Two electrons in a cavity of radius 1.5: a two-sided bound from Temple's inequality, and the terms that raise the lower bound

Electrons 1 and 2 move around a fixed centre. Their distances from it are a and b, and from each other u, and ∇ acts on the coordinates of both. A hard wall confines them to a ≤ 1.5 and b ≤ 1.5. E is the ground-state energy. In atomic units
  H = −∇²/2 + V, with V = 1/u.
The task is to bound E from both sides, without a basis set. Proved bounds are rounded outwards at each step, starting from unrounded values. The window and the final percentages come from the printed energies, and a number after “at most” is rounded up.

Use Hylleraas's coordinates s = a + b, t = a − b and u. Let p = ab, and let c = (a² + b² − u²)/(2ab) be the cosine of the angle at the centre. So V = 1/u, and the configurations are |t| ≤ u ≤ s, with a ≤ 1.5 and b ≤ 1.5. The lowest state is unique and has no nodes, so it is a function of s, t and u that is even in t. With Δ = ∇²,
  |∇s|² = 2, |∇t|² = 2, |∇u|² = 2, ∇s·∇t = 0, ∇s·∇u = s(1 − c)/u, ∇t·∇u = t(1 + c)/u, Δs = 2s/p, Δt = −2t/p, Δu = 4/u.

Let E₁ be the next level among states of this form, or the start of their continuum if there is none. On these states (H − E)(H − E₁) ≥ 0, as no level lies between. For a trial state with mean ⟨H⟩ < E₁ and variance σ² = ⟨H²⟩ − ⟨H⟩², that gives
  ⟨H⟩ − σ²/(E₁ − ⟨H⟩) ≤ E ≤ ⟨H⟩ (Temple's inequality).
E₁ may be replaced by a proved lower bound that is still above ⟨H⟩, but not by a variational estimate, which is too high. So first bound E₁ from below.

Leaving out the nonnegative term 1/u can only lower each level. What is left is K = −∇²/2. The particles move independently in the cavity, where an orbital has energy j²/4.5, where j is a zero of a spherical Bessel function. The two lowest states of this symmetry are 1s² (j² > 9.86) and 1p² (j² > 20.19). This proves E₁ ≥ 8.973.

So use E₁ ≥ 8.973. Now take ψ = wP exp(−S), where w = 2.25 − 1.5s + 0.25s² − 0.25t² vanishes on the wall. For any function g,
  H(g exp(−S)) = (Wg + ∇S·∇g − Δg/2) exp(−S), with W = V + ΔS/2 − |∇S|²/2.
The variance is the mean square of Hψ/ψ − ⟨H⟩, the deviation of the local energy. Each round shows how much of it lies in a few regions, but chooses its term by scanning a fixed list of 29 terms for P and 5 for S. A constant in a denominator is tried at two values, and the better is used. Terms are ranked by the lower bound that they give. The best term, one of the next four, the one with the lowest ⟨H⟩ and a few drawn at random are shortlisted and optimized more thoroughly, and the best of them is kept. A large variational calculation, which is no part of the proof, is done first to set the regions and the constants, to measure gains and to judge when to stop.
The tables below are only computed. Those of the shortlists use unrounded values, and leave out near-ties with the best. For each state that is kept, P is optimized again after S is rounded, and ⟨H⟩ and σ² are enclosed by quadrature with rigorous error bounds.

Start with S = 0 and P = 1.
Then ⟨H⟩ ≈ 5.6349 and σ² ≤ 2.76. Temple's correction is at most 2.76/3.33 ≤ 0.829, which proves 4.805 ≤ E ≤ 5.635.

Round 1. Of six regions, which may overlap, those with the most variance are:
  region | probability | share of σ² | mean deviation there
  u < 0.55 | 12% | 35% | 1.7
  min(a, b) < 0.29 | 10% | 44% | 2.2
  s < 1 | 11% | 39% | 1.8
With all the parameters optimized again for each shortlisted term:
  term | its coefficient | ⟨H⟩ | σ² | lower bound
  t⁶ in P | −0.049 | 5.628 | 2.41 | 4.91
  su² in P | −0.025 | 5.680 | 2.59 | 4.89
  t² in S | 0.27 | 5.624 | 1.73 | 5.11
  u/(3 + s) in P | 0.69 | 5.597 | 2.51 | 4.86
  u² in P | −0.052 | 5.689 | 2.74 | 4.85
  t²u/s in P | −0.22 | 5.623 | 1.77 | 5.09
Keep t² in S, although u/(3 + s) in P gives a lower ⟨H⟩. Rounded, S = 0.3t² and P = 1.
Then ⟨H⟩ ≈ 5.6288 and σ² ≤ 1.76. Temple's correction is at most 1.76/3.34 ≤ 0.527, which proves 5.101 ≤ E ≤ 5.629.

Round 2. Of six regions, which may overlap, those with the most variance are:
  region | probability | share of σ² | mean deviation there
  u < 0.55 | 13% | 65% | 2.1
  s < 1 | 12% | 48% | 1.8
  c > 0.8 | 10% | 42% | 1.5
With all the parameters optimized again for each shortlisted term:
  term | its coefficient | ⟨H⟩ | σ² | lower bound
  u in P | 0.35 | 5.5680 | 1.02 | 5.268
  t² in P | no gain (meaning under about 1% of what is left to gain)
  u/(3 + s) in P | 2.1 | 5.5539 | 0.767 | 5.330
  u² in S | no gain
Keep u/(3 + s) in P. Rounded, S = 0.37t² and P = 1 + 2u/(3 + s).
Then ⟨H⟩ ≈ 5.5545 and σ² ≤ 0.771. Temple's correction is at most 0.771/3.41 ≤ 0.227, which proves 5.327 ≤ E ≤ 5.555.

Round 3. Of six regions, which may overlap, those with the most variance are:
  region | probability | share of σ² | mean deviation there
  min(a, b) < 0.29 | 8% | 30% | 0.4
  s < 1 | 9% | 27% | 1.0
  max(a, b) > 1.2 | 11% | 55% | 0.6
With all the parameters optimized again for each shortlisted term:
  term | its coefficient | ⟨H⟩ | σ² | lower bound
  s²u in P | −0.043 | 5.5383 | 0.418 | 5.417
  t⁴u in P | no gain
  s³ in P | −0.029 | 5.5435 | 0.422 | 5.421
  u²/s in P | −0.30 | 5.5545 | 0.698 | 5.350
  u³ in P | −0.047 | 5.5437 | 0.528 | 5.390
Keep s³ in P, although s²u in P gives a lower ⟨H⟩. Rounded, S = 0.34t² and P = 1 + 2.3u/(3 + s) − 0.03s³.
Then ⟨H⟩ ≈ 5.5448 and σ² ≤ 0.427. Temple's correction is at most 0.427/3.42 ≤ 0.125, which proves 5.419 ≤ E ≤ 5.545.

Round 4. Of six regions, which may overlap, those with the most variance are:
  region | probability | share of σ² | mean deviation there
  u < 0.55 | 8% | 44% | 0.3
  min(a, b) < 0.29 | 9% | 66% | 0.9
  s < 1 | 10% | 71% | 1.2
With all the parameters optimized again for each shortlisted term:
  term | its coefficient | ⟨H⟩ | σ² | lower bound
  u in S | −0.45 | 5.54638 | 0.319 | 5.4534
  1/(3 + s) in P | −2.4 | 5.51597 | 0.0414 | 5.5040
  s in P | 0.73 | 5.51596 | 0.0441 | 5.5032
  s in S | −0.23 | 5.52205 | 0.142 | 5.4808
  u/(1 + s) in P | −2.6 | 5.53350 | 0.221 | 5.4694
Keep 1/(3 + s) in P, although s in P gives a lower ⟨H⟩. Rounded, S = 0.27t² and P = 1 + 0.7u/(3 + s) − 0.018s³ − 2.4/(3 + s).
Then ⟨H⟩ ≈ 5.51579 and σ² ≤ 0.0416. Temple's correction is at most 0.0416/3.45 ≤ 0.0121, which proves 5.5036 ≤ E ≤ 5.5158.

Round 5. Of six regions, which may overlap, those with the most variance are:
  region | probability | share of σ² | mean deviation there
  u < 0.55 | 8% | 41% | 0.05
  min(a, b) < 0.29 | 8% | 36% | −0.02
  s < 1 | 8% | 39% | 0.15
With all the parameters optimized again for each shortlisted term:
  term | its coefficient | ⟨H⟩ | σ² | lower bound
  u/(1 + s) in P | −0.34 | 5.51629 | 0.0332 | 5.5067
  u³ in P | −0.0034 | 5.51596 | 0.0380 | 5.5050
  1/(1 + s) in P | 0.20 | 5.51569 | 0.0381 | 5.5047
  st² in P | −0.0070 | 5.51586 | 0.0404 | 5.5042
  u²/s in P | −0.037 | 5.51695 | 0.0385 | 5.5058
  s² + t² in S | 0.0059 | 5.51608 | 0.0413 | 5.5041
Keep u/(1 + s) in P, although 1/(1 + s) in P gives a lower ⟨H⟩. Rounded, S = 0.27t² and P = 1 + 1.44u/(3 + s) − 0.021s³ − 2.2/(3 + s) − 0.33u/(1 + s).
Then ⟨H⟩ ≈ 5.516200 and σ² ≤ 0.0333. Temple's correction is at most 0.0333/3.45 ≤ 0.00966, which proves 5.50654 ≤ E ≤ 5.51621.

Round 6. Of six regions, which may overlap, those with the most variance are:
  region | probability | share of σ² | mean deviation there
  u < 0.55 | 8% | 18% | 0.04
  max(a, b) > 1.2 | 11% | 64% | 0.07
  c > 0.8 | 7% | 25% | −0.02
With all the parameters optimized again for each shortlisted term:
  term | its coefficient | ⟨H⟩ | σ² | lower bound
  s in S | 0.068 | 5.51683 | 0.0314 | 5.5077
  1/(1 + s) in P | 0.11 | 5.51613 | 0.0322 | 5.5068
  st² in P | −0.020 | 5.51638 | 0.0298 | 5.5078
  u² in P | −0.030 | 5.51547 | 0.0183 | 5.5102
  su² in P | −0.0094 | 5.51508 | 0.0166 | 5.5103
  t⁶ in P | no gain
  su in P | −0.064 | 5.51545 | 0.0154 | 5.5110
Keep su in P, although su² in P gives a lower ⟨H⟩. Rounded, S = 0.27t² and P = 1 + 3.67u/(3 + s) − 0.017s³ − 1.96/(3 + s) − 1.22u/(1 + s) − 0.064su.
Then ⟨H⟩ ≈ 5.515491 and σ² ≤ 0.0159. Temple's correction is at most 0.0159/3.45 ≤ 0.00461, which proves 5.51088 ≤ E ≤ 5.51550.

Round 7. Of six regions, which may overlap, those with the most variance are:
  region | probability | share of σ² | mean deviation there
  s < 1 | 8% | 18% | 0.11
  max(a, b) > 1.2 | 11% | 44% | −0.01
  c > 0.8 | 7% | 21% | −0.08
With all the parameters optimized again for each shortlisted term:
  term | its coefficient | ⟨H⟩ | σ² | lower bound
  t²/(0.5 + u) in P | no gain
  t² in P | −0.045 | 5.515582 | 0.0153 | 5.51116
  t²u in P | −0.018 | 5.515305 | 0.0138 | 5.51130
  s²t² in P | −0.0063 | 5.515448 | 0.0128 | 5.51175
  u² in S | 0.016 | 5.515068 | 0.0131 | 5.51129
  s in P | no gain
Keep s²t² in P, although u² in S gives a lower ⟨H⟩. Rounded, S = 0.25t² and P = 1 + 3.64u/(3 + s) − 0.0165s³ − 2/(3 + s) − 1.22u/(1 + s) − 0.06su − 0.006s²t².
Then ⟨H⟩ ≈ 5.515504 and σ² ≤ 0.0131. Temple's correction is at most 0.0131/3.45 ≤ 0.00380, which proves 5.51170 ≤ E ≤ 5.51551.
In one more round, the best term closes less than a fifth of the gap from the last table's best bound to the large calculation's E, so stop here.

The best of these bounds are 5.51170 ≤ E ≤ 5.51550. The window is 0.0038 wide. The large variational calculation gives E ≈ 5.51456 and E₁ ≤ 10.24 (computed). So 75% of the window lies below E, and a better bound on E₁ could cut Temple's correction by at most 27%.